Temple and Schur bounds for Fe₃ as a triangle

All 3 sites are Fe³⁺ (s = 5/2). H = Σ J Sᵢ·Sⱼ over 3 bonds (model values, cm⁻¹):
J = 40 on 2–3
J = 10 on 1–3
J = 8 on 1–2
Bound E(S), the lowest energy of total spin S, and find the ground state's spin.

Bounds are rounded outwards (lower ones down, upper ones up), and the squared elements w and the terms of Schur's sum are rounded up. Errors and differences come from the printed numbers.

With S(…) summing spins, H is H₀ = 40 S₂·S₃ + 8 S₁·S(2,3) plus V = 2 S₁·S₃. If S(2,3) has spin a, H₀ has Kambe's levels ε = 16 a(a+1) + 4 S(S+1) − 385. Also 2 S₁·S₃ ≥ −2×(5/2)×(5/2 + 1) = −17.5.

By Weyl, a sector's nth level is at least its nth ε − 17.5; ρ is this bound for n = 2. Its first Kambe state has ⟨H⟩ = η ≥ E, where each bond of V adds J × projection factors × the dot product of the groups it joins. V's squared elements w to other states follow from 6j symbols, and only nonzero ones are listed. Temple gives E ≥ η − Σw/(ρ − η) if η < ρ. The Schur complement gives E ≥ L if L < ρ and Σ w/(ε − 17.5 − L) ≤ η − L.

S = 5/2, 6 multiplets: a = 0 at ε = −350, 1 at −318, 2 at −254, 3 at −158, …
  η = −350 + 0 = −350, and ρ = −335.5.
  To a = 1 at −318: w = 2²×1225/48 < 102.1
  Temple: E ≥ −350 − 102.1/14.5 ≥ −357.05.
  Schur: L = −355.19 works, as 102.1/19.69 ≤ 5.186 ≤ 5.19.

S = 3/2, 4 multiplets: a = 1 at ε = −338, 2 at −274, 3 at −178, 4 at −50.
  η = −338 + 2×(1/2)×(−7/2) = −341.5, and ρ = −291.5.
  To a = 2 at −274: w = 2²×42/5 = 33.6
  Temple: E ≥ −341.5 − 33.6/50 ≥ −342.18.
  Schur: L = −342.17 works, as 33.6/50.67 ≤ 0.664 ≤ 0.67.

Diagonalization certifies −353.0611 ≤ E(5/2) ≤ −353.0610. Errors from that upper end, relative to η − E ≈ −350 + 353.061 = 3.061, with Schur and Ritz keeping the lowest Kambe states exactly:
  Weyl: ≥ −367.5 (472%)
  Temple: ≥ −357.05 (130%)
  1 state: ≥ −355.19 (70%), ≤ −350 (100%)
  2 states: ≥ −353.072 (0.36%), ≤ −353.002 (1.9%)
  3 states: ≥ −353.0612 (<0.01%), ≤ −353.0609 (<0.01%)
Second-order perturbation theory, −350 − 102.1/32 ≈ −353.19, is too low by 4.2% of η − E.

For other spins Weyl gives E(7/2) ≥ −307.5 from a = 1, E(1/2) ≥ −303.5 from a = 2, E(9/2) ≥ −207.5 from a = 2, and no less for the rest. So S = 5/2 is lowest, by between −342.17 + 353.061 = 10.891 and −341.5 + 353.0611 = 11.5611 cm⁻¹.